Ground-state bootstrap of two coupled Kerr oscillators with one-photon driving

Bosonic modes a and b have, with no cut-off on the number of quanta,
  H = a†²a² − a†a + 0.25(a† + a) + b†²b² − b†b + 0.25(b† + b) + 0.5a†b†ab.
Bound its lowest eigenvalue E₀ on both sides.

Bounds, including derived ones, are rounded outwards (lower ones down, upper ones up). Widths and growth factors come from the printed numbers, and keep two significant digits.

Means are taken in a ground state, averaged over (a, b) → (b, a) and complex conjugation, so they are real. The equations of motion are
  [a, H] = 2a†a² + 0.5b†ab − a + 0.25
  [b, H] = 0.5a†ab + 2b†b² − b + 0.25
Stationarity, ⟨[O, H]⟩ = 0, gives
  O = a: 2⟨a†a²⟩ + 0.5⟨b†ab⟩ − ⟨a⟩ + 0.25 = 0
  O = a²: 4⟨a†a³⟩ + ⟨b†a²b⟩ + 0.5⟨a⟩ = 0
  O = ab: 2.5⟨a†a²b⟩ + 2.5⟨b†ab²⟩ − 1.5⟨ab⟩ + 0.25⟨a⟩ + 0.25⟨b⟩ = 0
  O = b: 0.5⟨a†ab⟩ + 2⟨b†b²⟩ − ⟨b⟩ + 0.25 = 0
No operator lowers the ground energy, so ⟨O†[H, O]⟩ ≥ 0:
  O = a: −2⟨a†²a²⟩ − 0.5⟨a†b†ab⟩ + ⟨a†a⟩ − 0.25⟨a⟩ ≥ 0
  O = a†: 2⟨a†²a²⟩ + 0.5⟨a†b†ab⟩ + 3⟨a†a⟩ + 0.5⟨b†b⟩ + 0.25⟨a⟩ − 1 ≥ 0
  O = a†a: −0.25⟨a⟩ ≥ 0
  O = a†b: 1.5⟨a†²b†a²b⟩ − 1.5⟨a†b†²ab²⟩ + 3⟨a†b†ab⟩ − 1.5⟨b†²b²⟩ − 0.25⟨a†ab⟩ + 0.25⟨b†ab⟩ − 0.25⟨b⟩ ≥ 0

For a short certificate, H equals −2.04 + v†Gv, where the positive pivots of G's Gaussian elimination show that it is a sum of squares:
  v = (b†b, a†a, b, a, b†, a†, 1), G = [1, 0.25, −0.1696, −0.02366, 0.1696, 0.02366, −1.066; 0.25, 1, −0.02366, −0.1696, 0.02366, 0.1696, −1.066; −0.1696, −0.02366, 0.08492, −0.00216, 0, 0, 0.2152; −0.02366, −0.1696, −0.00216, 0.08492, 0, 0, 0.2152; 0.1696, 0.02366, 0, 0, 0.04708, 0.00216, −0.1348; 0.02366, 0.1696, 0, 0, 0.00216, 0.04708, −0.1348; −1.066, −1.066, 0.2152, 0.2152, −0.1348, −0.1348, 1.94584], pivots ≈ 1.0, 0.94, 0.056, 0.056, 0.0026, 0.0026, 0.030
So E₀ ≥ −2.04.

By themselves, squares O†O with O above degree 2 add nothing, since their leading terms can't cancel. They count in the rows that impose both ⟨O†O⟩ ≥ 0 and ⟨O†[H, O]⟩ ≥ 0. The table has the least and greatest ⟨H⟩ that the constraints allow, for all O up to a degree, from exactly checked semidefinite duals. The width between them is relative to 0.754, the best upper bound's gain over the best coherent state, whose energy is about −1.086.

constraints | free moments | lower | upper | width | seconds
squares only | 21 | −1.8424 | none | — | 0.04
both, degree 2 | 29 | −1.8424 | −0.880 | 1.3 | 0.09
both, degree 3 | 66 | −1.840014049 | −1.84001348 | 7.5×10⁻⁷ | 0.6

A trial state with 30 oscillator states a mode gives E₀ ≤ −1.840014046. With constraints left out at degree 3, each bound's distance from the opposite end of the best interval, [−1.840014049, −1.840014046], grows by the factor in brackets:

restriction | lower | upper
O above degree 2 only annihilates | −1.84049 (×1.6×10⁵) | −1.8332 (×12000)
O above degree 2 has at most one creation operator | −1.840031 (×5700) | −1.8379 (×3700)
no O above degree 2 mixes modes | −1.8416 (×5.3×10⁵) | −1.425 (×7.3×10⁵)
⟨O†[H, O]⟩ ≥ 0 only to degree 2, stationarity kept | −1.840014132 (×29) | −1.8381 (×3400)
⟨O†O⟩ only to degree 2 | −1.84021 (×65000) | −1.8332 (×12000)

With ⟨H⟩ at most the trial state's energy, the constraints bound other means, beside uncertified values.

mean of | certified at degree 3 | an optimum with squares only
a†a | [0.93044, 0.93045] | 0.93
a†²a² | [0.08747, 0.08748] | 0.085
a† + a | [−1.16199, −1.16198] | −1.16
a†² + a² | [0.27409, 0.27410] | 0.27
a†b + b†a | [0.76464, 0.76465] | 0.76
a†b† + ab | [0.60069, 0.60070] | 0.61
a†b†ab | [0.85382, 0.85383] | 0.84

The best coherent state, rounded to a = −0.7 and b = −0.7, gives E₀ ≤ −1.079. On the Fock states |0, 1⟩, |1, 0⟩, |1, 1⟩, |1, 2⟩, |2, 1⟩,
  H = [−1, 0, 0.25, 0, 0; 0, −1, 0.25, 0, 0; 0.25, 0.25, −1.5, 0.25√2, 0.25√2; 0, 0, 0.25√2, 0, 0; 0, 0, 0.25√2, 0, 0],
and the vector (−0.31, −0.31, 1, −0.2, −0.2) gives E₀ ≤ −1.796. The ratio ⟨a†²a²⟩/⟨a†a⟩² is in [0.1010, 0.1011], so the number distribution is narrower than Poisson's. The covariance of a†a and b†b is negative, in [−0.01192, −0.01188].